⁹³Rh in the p1/2–g9/2 shell model with pairing and quadrupole forces

⁹³Rh is modelled as seven protons and ten neutrons outside an inert ⁷⁶Sr core, in the finite basis of the orbits 1p1/2 and 0g9/2 at ε = 0 and 0.9 MeV. They interact only through isovector pairing of time-reversed states, with G = 0.25 MeV (so that a J = 0 pair in one orbit gains (j + ½)G), and the force −0.025 MeV·(r₁r₂/b²)² P₂(cos θ₁₂) between distinct nucleons, for oscillator orbitals of length b. Bound the ground-state energy E, the lowest of 3,433 levels.

Bounds are rounded outwards (lower ones down, upper ones up). Gaps come from the printed numbers.

Diagonal elements of the interaction V, in MeV:
p1/2–p1/2, J = 0, 1: −0.25, 0
p1/2–g9/2, J = 4, 5: 0, 0 (T = 0) and 0, 0 (T = 1)
g9/2–g9/2, J = 0…9: −1.43, −0.16, −0.12, −0.06, −0.003, 0.05, 0.09, 0.09, 0.03, −0.10
Between J = 0 pairs in p1/2, g9/2, V ≈ [−0.25, −0.56; −0.56, −1.43].

Average over all determinants of protons (p1/2)² (g9/2)⁵, neutrons (p1/2)² (g9/2)⁸. Pair counts times means of the unrounded V, isospin 0 then 1, are 3·0 + 3·(−0.2500) for p1/2–p1/2 and 22·(−0.0167) + 56·(−0.0074) for g9/2–g9/2, with a mean of 0 for the other 52 pairs. With Σε = 11.7, this centroid gives E ≤ 10.17.

H is the sum over 136 pairs of V + (ε₁ + ε₂)/16, whose lowest eigenvalues, with their (J, T), are at least −1.560 (0⁺, 1), −0.049 (1⁺, 0), −0.012 (0⁺, 1) and −0.007 (2⁺, 1). So E ≥ 136·(−1.560) ≥ −212.16. By Sasaki's bound one pair state holds at most (17 − 1)/2 = 8 pairs, so filling the multiplets gives E ≥ 24·(−1.560) + 24·(−0.049) + 24·(−0.012) + 64·(−0.007) ≥ −39.36.

Minimizing ⟨H⟩ over two-body density matrices that obey necessary conditions gives a lower bound. Coupled to good angular momentum, the matrix has 18 entries, with ⟨T²⟩ ≥ 15/4. D, Q and G require ⟨O†O⟩ ≥ 0 for O = aa, a†a† and a†a, and T1 and T2 require ⟨O†O + OO†⟩ ≥ 0 for a†a†a† and a†a†a, in blocks labelled by the rank, parity and isospin of O. Where a row's optimum clearly violates a block not yet imposed, one is named. The last row gives up isospin averaging, to fix exactly Z = 7 valence protons.
conditions | blocks, largest size | E ≥ | gap | violated eigenvalue | time
D | 14, 2 | −212.09 | 6615% | G(1⁺, 0): −11 | 10 ms
DQ | 28, 2 | −23.53 | 918% | G(1⁺, 0): −1.6 | 20 ms
DG | 38, 2 | 4.59 | 69% | Q(7⁺, 0): −0.11 | 30 ms
DQG | 52, 2 | 5.17 | 51% | T2(11/2⁺, 1/2): −0.12 | 30 ms
+T1 | 93, 5 | 5.17 | 51% | T2(11/2⁺, 1/2): −0.12 | 70 ms
+T2 | 140, 16 | 5.91 | 29% | – | 0.1 s
+sharp Z | 156, 32 | 5.95 | 27% | – | 0.4 s
From above, Hartree–Fock (0.2 s) gives 8.79 and diagonalization in the better parity sector (1,680 states, 0.3 s) gives 6.86. So 5.95 ≤ E ≤ 6.86 MeV, with the lower bound from the +sharp Z row, whose own certificate isn't printed. Gaps to that upper bound are shares of 3.31 MeV, the trial state's gain below the centroid.

In the trial state, the DQG certificate's squares make up its gap of 1.69 MeV (G 69%, Q 31%). Of its 24 G blocks, these matter most. Listed, from unrounded values, are the lowest eigenvalue at the DQ optimum, the MeV lost if the block is dropped, its squares' value in the trial state, and the main transitions in its leading square.
block | eigenvalue | loss | value | transitions
(3⁺, 0) | −1.58 | 0.77 | 0.17 | 100% g9/2→g9/2
(1⁺, 0) | −1.58 | 0.60 | 0.09 | 100% g9/2→g9/2
(7⁺, 0) | −1.58 | 0.54 | 0.23 | 100% g9/2→g9/2
(9⁺, 0) | −1.58 | 0.44 | 0.21 | 100% g9/2→g9/2
(4⁻, 0) | −1.14 | 0.21 | 0.03 | 90% g9/2→p1/2, 10% p1/2→g9/2
(5⁻, 0) | −1.14 | 0.21 | 0.03 | 90% g9/2→p1/2, 10% p1/2→g9/2
(5⁺, 0) | −1.58 | 0.20 | 0.12 | 100% g9/2→g9/2
(1⁺, 1) | −0.32 | 0.016 | 0.28 | 100% g9/2→g9/2

The orbits' occupations (uncertified), and the number of pairs in the fullest J = 0 isotriplet, with I the total spin:
optimum | p1/2 | g9/2 | pairs | ⟨I²⟩
DQ | 3.34 | 13.66 | 22.19 | −786.5
DQG | 3.87 | 13.13 | 4.03 | 0.0
+T1 | 3.87 | 13.13 | 4.03 | 0.0
+T2 | 3.80 | 13.20 | 3.99 | 0.8
Hartree–Fock | 4.00 | 13.00 | 3.00 | 32.8
diagonalization | 3.84 | 13.16 | 3.52 | 24.8

Neighbouring nuclei, with the same H, have these two lower bounds and upper bound:
nucleus | DQG | +T2, proton number fixed exactly | E ≤
⁹¹Rh | 2.12 | 3.37 | 4.27
⁹²Rh | 3.56 | 4.57 | 5.30
⁹³Rh | 5.17 | 5.95 | 6.86
⁹⁴Rh | 7.07 | 7.97 | 8.58
Removing a neutron from ⁹³Rh changes E by −2.29 to −0.65 MeV. E(⁹²Rh) + E(⁹⁴Rh) − 2E(⁹³Rh) is between −1.18 and 1.98, which leaves its sign open.